Moment hierarchy for the spin-1/2 Heisenberg model on a planar tiling (3³; 3⁴; 3⁶.6), J = (0.6, 1, 0.6, 0.6)

Spins 1/2 sit on an infinite planar tiling with the polygons (3³; 3⁴; 3⁶.6) around its vertices. Its 2D cell has eleven sites (A1 to A6, B1 to B3, C1, C2), and A4(0,1) is A4 shifted by (0,1) cells. Each cell's 30 bonds form four symmetry classes:
class 1, J₁ = 0.6: A1–A3, A1–A6, A2–A4, A2–A5, A3–A6, A4–A5 (making triangles)
class 2, J₂ = 1: A1–A2, A1–A4(0,1), A2–A6(−1,0), A3–A4(1,0), A3–A5, A5–A6(0,−1) (making hexagons)
class 3, J₃ = 0.6: A1–C2, A2–C1, A3–C2, A4–C1, A5–C1, A6–C2 (making three-arm stars)
class 4, J₄ = 0.6: A1–B1, A1–B3(0,1), A2–B1, A2–B2, A3–B1, A3–B2(1,0), A4–B2, A4–B3, A5–B1, A5–B3, A6–B2(1,0), A6–B3(0,1) (making a connected net)
H = Σ J Sᵢ·Sⱼ counts each bond once, with ħ = 1. Bound the ground-state energy per site, e.

Bounds and proved ranges are rounded outwards (lower ends down, upper ends up). Gaps and percentages come from the printed numbers.

Let c₁, c₂, c₃, c₄ be the means of ⟨S·S⟩ over each class. Then e = (18/55)c₁ + (6/11)c₂ + (18/55)c₃ + (36/55)c₄. Adding angular momenta shows c₁ + 2c₂ ≥ −5/4 on a three-arm star (A1, A2, A3, A4(0,1)), 2c₁ + 2c₂ ≥ −3/2 on a four-arm star (A1, A2, A3, A6, A4(0,1)), c₁ + 2c₃ ≥ −3/4 on a triangle (A1, A6, C2) and c₂ + 2c₄ ≥ −3/4 on a triangle (A1, A2, B1). Multiplying by 3/55, 3/55, 9/55 and 18/55 and summing gives e ≥ −0.5182.

Any state bounds e from above. These repeat a unit along the given cell vectors, perhaps with commuting or disjoint gates on top, so that interval arithmetic can evaluate them on the infinite lattice.
optimized unit | repeated by | e ≤
22 unentangled spins | (1,0) (1,−2) | −0.2154
22 spins with 60 commuting gates exp(−iθSᶻSᶻ), one a bond, in local axes | (1,0) (1,−2) | −0.3076
two 11-site clusters | (1,0) (1,−2) | −0.3059
two 11-site clusters joined by five 4-site gates | (1,0) (1,−2) | −0.3213

The matrix ⟨P†Q⟩ over any list of operators is positive semidefinite in every state. A ground state averaged over symmetries keeps its energy, so entries can be equated under translations and 12 point operations, and many vanish or coincide by spin symmetries and time reversal. Optimizing over the remaining entries, or moments, is a semidefinite program, whose dual certificate is verified in interval arithmetic. Lists are centred on A1, B1 and C1, with 1 included, and reach is the sum of an operator's sites' distances from the centre, in bonds. For example, with A1, A3, A2 as sites 0 to 2, the matrix's real part, summed over components, includes
P \ Q | S₀ | S₁ | S₂ | iS₀×S₁ | iS₀×S₂
S₀ | 3/4 | c₁ | c₂ | −c₁ | −c₂
S₁ | c₁ | 3/4 | ⟨S₁·S₂⟩ | c₁ | 0
S₂ | c₂ | ⟨S₁·S₂⟩ | 3/4 | 0 | c₂
iS₀×S₁ | −c₁ | c₁ | 0 | 3/8 − (1/2)c₁ | (1/2)⟨S₁·S₂⟩
iS₀×S₂ | −c₂ | 0 | c₂ | (1/2)⟨S₁·S₂⟩ | 3/8 − (1/2)c₂

rung | operators added (how many at each centre) | moments | e ≥ | relative gap to −0.3213 | uncertified c₁, c₂, c₃, c₄ | seconds
1 | Sᵢ to reach 1 (8+5+4) | 12 | −0.6464 | 101% | −0.25, −0.61, −0.25, −0.23 | <0.1
2 | Sᵢ to reach 3 (42+37+31) | 84 | −0.6464 | 101% | −0.25, −0.61, −0.25, −0.23 | <0.1
3 | Sᵢ·Sⱼ on bonds to reach 3 (32+24+18) | 190 | −0.4763 | 48% | −0.14, −0.47, −0.24, −0.14 | <0.1
4 | Sᵢ×Sⱼ on bonds to reach 3 (32+24+18) | 391 | −0.3967 | 23% | −0.06, −0.33, −0.24, −0.18 | 0.2
5 | rank-2 SᵢSⱼ on bonds to reach 3 (32+24+18) | 391 | −0.3967 | 23% | −0.06, −0.33, −0.24, −0.18 | 0.2
6 | products of spins two steps apart to reach 2 (81+42+27) | 974 | −0.3856 | 20% | −0.06, −0.33, −0.24, −0.17 | 0.6
7 | three-spin products to reach 2 (84+24+12) | 1363 | −0.3766 | 17% | −0.08, −0.33, −0.22, −0.15 | 2
8 | Sᵢ·Sⱼ on bonds to reach 6 (96+84+66); Sᵢ×Sⱼ on bonds to reach 4 (45+34+27); rank-2 SᵢSⱼ on bonds to reach 4 (45+34+27); products of spins two steps apart to reach 3 (156+114+72); three-spin products to reach 3 (184+104+64) | 4435 | −0.3677 | 14% | −0.08, −0.32, −0.22, −0.15 | 36
Rank 2 is the symmetric traceless part of the tensor product, and pairs two steps apart get all three products. Three-spin products live on connected triples, as Sᵢ(Sⱼ·Sₖ) and Sᵢ·(Sⱼ×Sₖ). The levels of a two-arm star require 2c₂ ≥ −1, but rungs 1 and 2 have −1.22 and −1.22. Rung 3 has −0.94.

Starting from rung 7's −0.3766, each group of operators is either dropped or extended by one shell, and the extensions' gains were used to choose rung 8:
operators | e ≥ if dropped | next reach (how many) | moments | e ≥ if extended
Sᵢ | −0.3823 | 4 (71+63+58) | 2221 | −0.3763
Sᵢ·Sⱼ on bonds | −0.3770 | 4 (45+34+27) | 1525 | −0.3763
Sᵢ×Sⱼ on bonds | −0.3828 | 4 (45+34+27) | 1687 | −0.3763
rank-2 SᵢSⱼ on bonds | −0.3766 | 4 (45+34+27) | 1849 | −0.3766
products of spins two steps apart | −0.3814 | 3 (156+114+72) | 2138 | −0.3745
three-spin products | −0.3856 | 3 (184+104+64) | 2446 | −0.3712
Dropping three-spin products costs most, 0.009 or 16% of that rung's gap. Of the extensions that were run, that of three-spin products gains most, 0.0054 or 9.8% of that rung's gap. Adding Sᵢ·Sⱼ on bonds gained 0.1701 at first, but only 0.0004 of that is lost by dropping them now.

Rung 8 raises the −0.5182 worked out above to −0.3677, with a separate certificate that isn't printed. So −0.3677 ≤ e ≤ −0.3213, which is 0.1059 to 0.1523 below the unentangled state's −0.2154. Diagonalizing 11 sites with periods (1,0) (0,1) gives an uncertified −0.3430. Minimizing and maximizing a mean under rung 7 and e ≤ −0.3213 bounds it too.
symmetry-averaged mean | rung 8, uncertified | best trial state | proved range
c₁ | −0.083 | −0.054 | −0.248 to 0.200
c₂ | −0.319 | −0.329 | −0.461 to −0.051
c₃ | −0.216 | −0.191 | not run
c₄ | −0.147 | −0.094 | −0.293 to 0.011
S·S on A1–B2(1,0) (2 steps) | 0.088 | not run | −0.379 to 0.247
S·S on A1–A5 (2 steps) | 0.104 | not run | −0.206 to 0.244
S·S on A1–C1(1,0) (3 steps) | −0.002 | not run | ≥ −0.485
S·S on A1–B3 (3 steps) | −0.118 | not run | not run
S·S on A1–C2(0,1) (4 steps) | 0.015 | not run | not run

At other values of J₃, rung 7 and a state with commuting gates, its repeating unit and angles chosen afresh for each row, give these bounds, beside the rung's uncertified means:
J₃ | e ≥ | e ≤ | relative gap | c₁ | c₂ | c₃ | c₄ | S·S on A1–B2(1,0)
0 | −0.3387 | −0.2751 | 23% | −0.17 | −0.35 | 0.00 | −0.14 | 0.14
0.2 | −0.3436 | −0.2812 | 22% | −0.16 | −0.35 | −0.08 | −0.14 | 0.11
0.4 | −0.3562 | −0.2913 | 22% | −0.13 | −0.34 | −0.15 | −0.15 | 0.09
0.8 | −0.4036 | −0.3277 | 23% | −0.04 | −0.31 | −0.27 | −0.16 | 0.06
1 | −0.4348 | −0.3503 | 24% | −0.004 | −0.30 | −0.30 | −0.16 | 0.05
1.4 | −0.5049 | −0.4211 | 20% | 0.06 | −0.29 | −0.34 | −0.17 | 0.02